Lattice gas on the breathing square lattice, with V₁, V₂, V₃, V₄ and V₅

The infinite breathing square lattice has sites (0,0), (3,0), (0,3), (3,3), repeated with periods (7,0) and (0,7), with metric R² = x² + y². Each site has an occupation n = 0 or 1, and H = Σ V nᵢnⱼ, counting each pair once, with couplings labelled by symmetry class.

class | R² | example | pairs per site
1 | 9 | (0,0) to (3,0) | 1
2 | 16 | (−4,0) to (0,0) | 1
3 | 18 | (0,0) to (3,3) | 1/2
4 | 25 | (−4,0) to (0,3) | 1
5 | 32 | (−4,−4) to (0,0) | 1/2

Bound the least energy per site E₀ at each density θ from 0 to 1/2, for (V₁, V₂, V₃, V₄, V₅) = (8, 1, 2, 2, 1), (8, 1, 4, 4, 3) and (6, 3, 2, 1, 1).

With spatial averages θ = ⟨n⟩ and P = ⟨nᵢnⱼ⟩, the energy per site is E = V₁P₁ + V₂P₂ + (1/2)V₃P₃ + V₄P₄ + (1/2)V₅P₅. An inequality that holds in every state of a small cluster can be averaged over all the cluster's symmetry images. That makes it a linear constraint on these moments in any configuration, periodic or not. Below, a, b, c, … are the values on a cluster's sites, in order, and brackets give the classes of their pairs. Coexisting domains of two structures attain the chord between their points (θ, E). Kanamori's method proves a chord to be E₀ by writing E minus the chord as a sum of nonnegative terms.

For (8, 1, 2, 2, 1), E = 8P₁ + P₂ + P₃ + 2P₄ + (1/2)P₅. A search of periodic cells suggests these structures, with moments (θ, P₁, P₂, P₃, P₄, P₅):
I: the empty lattice; (0, 0, 0, 0, 0, 0); E = 0
II: particles only where x − y ≡ 3 mod 7 (4-site cell); (1/4, 0, 0, 0, 0, 0); E = 0
III: particles only where 2x + y ≡ 2, 3, 6, 16 mod 21 (12-site cell); (1/3, 0, 1/6, 1/6, 0, 0); E = 1/3
IV: particles only where 2x + y ≡ 0, 9, 10, 13 mod 14 (8-site cell); (1/2, 0, 1/4, 1/2, 1/4, 0); E = 5/4

Chord I–II is exact, as E = 8P₁ + P₂ + P₃ + 2P₄ + (1/2)P₅ ≥ 0.
On the rectangle a (−4,0), b (0,0), c (−4,3), d (0,3) [ac, bd in class 1; ab, cd in 2; ad, bc in 4], the integer N = a+b+c+d has ⟨N⟩ = 4θ and ⟨N²⟩ = 4θ + 4P₁ + 4P₂ + 4P₄, so (N−1)(N−2) ≥ 0 gives L₁ = 1 − 4θ + 2P₁ + 2P₂ + 2P₄ ≥ 0.
On the square a (0,0), b (3,0), c (0,3), d (3,3) [ab, ac, bd, cd in 1; ad, bc in 3], N = a+b+c+d has ⟨N⟩ = 4θ and ⟨N²⟩ = 4θ + 8P₁ + 4P₃, so (N−1)(N−2) ≥ 0 gives L₂ = 1 − 4θ + 4P₁ + 2P₃ ≥ 0.
Chord II–III is exact, as E − (4θ − 1) = (1/2)L₁ + (1/2)L₂ + 5P₁ + P₄ + (1/2)P₅ ≥ 0.
On (0,−4), (−4,0), (0,0) [ac, bc in 2; ab in 5], (a+b−c)(a+b−c−1) ≥ 0 gives L₃ = θ − 2P₂ + P₅ ≥ 0.
Chord III–IV is exact, as E − ((11/2)θ − 3/2) = L₁ + (1/2)L₂ + (1/2)L₃ + 4P₁ ≥ 0.

So at chemical potential μ the ground state has θ = 1/4 for 0 < μ < 4 and θ = 1/3 for 4 < μ < 11/2. A linear program at fixed θ also bounds E₀, starting from the range that the one-site moment leaves each term alone (Fréchet's inequalities). The table gives its bound at the θ of II, III and IV as larger clusters are admitted, and the worst gap there, relative to the 15/8 by which IV beats a random arrangement with the same θ, which has E = 25/8.

θ | 1/4 | 1/3 | 1/2 | gap
each term alone (Fréchet) | 0 | 0 | 0 | 67%
plus L on ≤ 3 sites | 0 | 0 | 0 | 67%
plus L on ≤ 4 sites | 0 | 1/3 | 5/4 | 0

For (8, 1, 4, 4, 3), E = 8P₁ + P₂ + 2P₃ + 4P₄ + (3/2)P₅. The candidates are:
I: θ = 0, E = 0
II: θ = 1/4, E = 0
III: θ = 1/3, E = 1/2
V: particles only where x ≡ 0 mod 7 (4-site cell); (1/2, 1/4, 1/4, 0, 0, 0); E = 9/4

Chord I–II is exact, as E = 8P₁ + P₂ + 2P₃ + 4P₄ + (3/2)P₅ ≥ 0.
Chord II–III is exact, as E − (6θ − 3/2) = (1/2)L₁ + L₂ + 3P₁ + 3P₄ + (3/2)P₅ ≥ 0.
Chord III–V is exact, as E − ((21/2)θ − 3) = 2L₁ + L₂ + (3/2)L₃ ≥ 0.
So θ = 1/4 for 0 < μ < 6 and θ = 1/3 for 6 < μ < 21/2. At θ = 1/2 the linear program's bound, with Fréchet's inequalities always kept, drops from 9/4 to 1 without L₁, 5/4 without L₂ and 3/2 without L₃. No other single L matters there.

For (6, 3, 2, 1, 1), E = 6P₁ + 3P₂ + P₃ + P₄ + (1/2)P₅. The candidates are:
I: θ = 0, E = 0
II: θ = 1/4, E = 0
VI: particles only where x + y ≡ 3 mod 7 (4-site cell); (1/2, 0, 0, 1/2, 1/2, 1/2); E = 5/4

Chord I–II is exact, as E = 6P₁ + 3P₂ + P₃ + P₄ + (1/2)P₅ ≥ 0.
On the square a (−4,−4), b (0,−4), c (−4,0), d (0,0) [ab, ac, bd, cd in 2; ad, bc in 5], N = a+b+c+d has ⟨N⟩ = 4θ and ⟨N²⟩ = 4θ + 8P₂ + 4P₅, so (N−1)(N−2) ≥ 0 gives L₄ = 1 − 4θ + 4P₂ + 2P₅ ≥ 0.
Chord II–VI is exact, as E − (5θ − 5/4) = (1/2)L₁ + (1/2)L₂ + (1/4)L₄ + 3P₁ + P₂ ≥ 0.
So θ = 1/4 for 0 < μ < 5. At θ = 1/2 the linear program's bound drops from 5/4 to 3/4 without L₁, 3/4 without L₂ and 1 without L₄. No other single L matters there.

The searches whose results were kept took under 0.01 s, with candidate clusters and inequalities already listed.